Delsarte–Yudin and Cohn–Woo three-point bounds for 34 particles on the sphere S¹² with the Yukawa repulsion exp(−r)/r

N = 34 classical particles lie on the unit sphere in ℝ¹³, and r is the chord between two. The energy E sums exp(−r)/r over all 561 pairs, and E₀ is its minimum.

Bounds are rounded outwards (lower ones down, upper ones up). The percentages that pairs and triples leave or close come from the printed bounds, and shares of the slack are rounded so that they add up.

Write exp(−r)/r as f(t), with t = x·y = 1 − r²/2. The zonal polynomials of S¹² are P₁ = t, P₂ = (13t² − 1)/12, P₃ = (5t³ − t)/4, P₄ = (85t⁴ − 30t² + 1)/56, … By the addition theorem, each structure factor S_k = 1 + (1/17) Σ_pairs P_k(t) is a sum of squares. For h = Σ c_k P_k,
E = 578 c₀ − 17 h(1) + Σ_pairs (f − h) + 17 Σ_(k≥1) c_k S_k,
so E₀ ≥ 578 c₀ − 17 h(1) if h ≤ f and c₁, c₂, … ≥ 0.

Where should h touch f? The uniform moments are ⟨t^j⟩ = 0, 1/13, 0, 1/65, … If S₁ to S_m vanished, a particle's 33 partners would have Σ t^j = 34⟨t^j⟩ − 1 = −1, 21/13, −1, −31/65, … up to j = m. Rule m, the Gauss or Radau quadrature for these sums, puts w partners at each root t of a polynomial. As f's derivatives are nonnegative, its Hermite interpolant there is an h ≤ f. Each has c_k ≥ 0, and proves E₀ ≥ 17 Σ w f. The last column is the rule's own 1 + Σ w P_(m+1)(t), which no real configuration can make negative. All entries are calculated from the unrounded t and w.
m | polynomial | t (w) | f(t) | lower bound | S_(m+1)
1 | 33t + 1 | −1/33 (33) | 0.1658 | 93.01 | −1.7
2 | (t + 1)(52t − 1) | −1 (1.6), 0.019 (31.4) | 0.06767, 0.1760 | 95.769 | −0.75
3 | 65t² + 39t − 2 | −0.648 (3.69), 0.048 (29.31) | 0.08969, 0.1822 | 96.422 | 1.7
At m = 4, the rule has a root outside (−1, 1). Rule 3 has S₅ = 1.1, S₆ = 0.79, S₇ = 1.0, S₈ = 1.0, S₉ = 1.0, and nothing negative up to k = 16, so by duality those degrees add nothing.

For an explicit h of degree 3, round the nodes to −0.6, −0.6, 0, 0 (doubled where h is tangent). Calculated unrounded and shown to 6 decimals, f's divided differences are
order 0: 0.093441, 0.093441, 0.171909, 0.171909
order 1: 0.081435, 0.130782, 0.207513
order 2: 0.082244, 0.127886
order 3: 0.07607
h = 0.093441 + 0.081435(t + 0.6) + 0.082244(t + 0.6)² + 0.07607(t + 0.6)²t
= 0.171909 + 0.207513t + 0.173528t² + 0.07607t³
= 0.185258 + 0.222727 P₁ + 0.160179 P₂ + 0.060856 P₃.
Here f − h = (t + 0.6)²t² f⁽⁴⁾(ξ)/24 ≥ 0, h(1) = 0.62902 and E₀ ≥ 96.38.

Could real particles follow rule 3? Call its shells A, B. The polynomials ℓ_a = Σ ℓ_ak P_k that are 1 on shell a and 0 on the others are 0.0684 − 1.4388 P₁, 0.9316 + 1.4388 P₁. Sums of their products would be uniform averages, so a pair in shell c, at t, would carry 34 Σ ℓ_ak ℓ_bk P_k(t)/n_k − ℓ_a(1)δ_bc − ℓ_b(1)δ_ac triangles with the other sides a and b, where n_k = 1, 13 counts harmonics. The table uses the unrounded t and ℓ.
ab on c | Gram determinant | count
AA on A | −0.801 | −0.606
AB on A | 0.199 | 3.301
BB on A | 0.573 | 26.004
AA on B | 0.199 | 0.416
AB on B | 0.573 | 3.279
BB on B | 0.993 | 25.026
The count is negative for AA on A. About one particle, each of its B partners would see others at azimuthal cosines −0.651 (×3.279), 0.045 (×25.026), so (from the unrounded values) their structure factors on S¹¹ would start 0, 0, 0.12, 1.67, 1.13, 0.77.

For three distinct particles x, y, z let u = x·y, v = x·z, p = y·z − uv and q = (1 − u²)(1 − v²). The zonal polynomials of the azimuths about x become Q₀ = 1, Q₁ = p, Q₂ = (12p² − q)/11, Q₃ = (14p³ − 3pq)/11, Q₄ = (224p⁴ − 84p²q + 3q²)/143, Q₅ = (288p⁵ − 160p³q + 15pq²)/143, … Averaged over triples, M_k[i, j] = 32⟨u^i v^j Q_k⟩ + ⟨u^(i+j) (1 − u²)^k⟩ is positive semidefinite, by the same addition theorem, and the Gram determinant requires q ≥ p². A semidefinite program adds this up to total degree D, and interval arithmetic verifies its bound.
D | moments | nearest shells t (w) with w > 0.06, uncertified | lower bound | seconds
6 | 22 | −1 (0.2), −0.61 (3.5), 0.02 (18.3), 0.09 (11.1) | 96.471 | 0.2
8 | 40 | −0.76 (2.2), −0.22 (4.6), 0.06 (26), 0.46 (0.2) | 96.624 | 0.7
10 | 66 | −1 (0.3), −0.73 (1.9), −0.34 (1.1), −0.02 (21.3), 0.16 (8.5) | 96.6647 | 0.9
12 | 101 | …, −0.89 (0.3), −0.68 (2.2), −0.18 (1.1), 0.002 (24.5), 0.21 (4.8) | 96.6842 | 4.7
14 | 146 | −1 (0.2), −0.69 (2.6), 0 (26), 0.23 (4.2) | 96.6852 | 12
16 | 203 | −1 (0.2), −0.69 (2.6), 0 (26), 0.23 (4.2) | no gain | 37

The best of 1000 numerical descents has, numerically, 2 kinds of site (24 + 10). Its pairs lie at t = −0.809 (×10), −0.798 (×24), −0.376 (×12), 0 (×457), 0.175 (×24), 0.309 (×10), 0.312 (×24), where f = 0.07847, 0.07913, 0.1147, 0.1719, 0.2153, 0.2625, 0.2638 (at the unrounded t). Its verified energy gives 96.6852 ≤ E₀ ≤ 96.7475. Random positions average 107.05, so the correlation energy (the amount that the upper bound saves) is 10.30. Pairs alone leave 3.2% of the correlation energy. Triples close 15.1% of that at D = 6, 62.1% at D = 8, 74.6% at D = 10, 80.6% at D = 12, 80.9% at D = 14 and 80.9% at D = 16, leaving 0.60%.

At D = 8 the gain over pairs (uncertified) falls to 50% without M₀, 21% without M₁ and 59% without M₂. It stays above 95% without any one of q ≥ p², M₃ and M₄. At D = 14, S₁ to S₅ are 0, 0.0047, 0.037, 1.9, 0.79 in the relaxed optimum (where 0 means under 10⁻⁴) and 0, 0.0066, 0, 2.0, 0.65 in the trial. On the trial, the certificate's slack comes from M₂ (39%), M₃ (37%), penalized triangles (17%) and smaller terms (7%). No pair's slack can exceed the gap, so interval bounds on it show that a ground state has every r ≥ 0.39.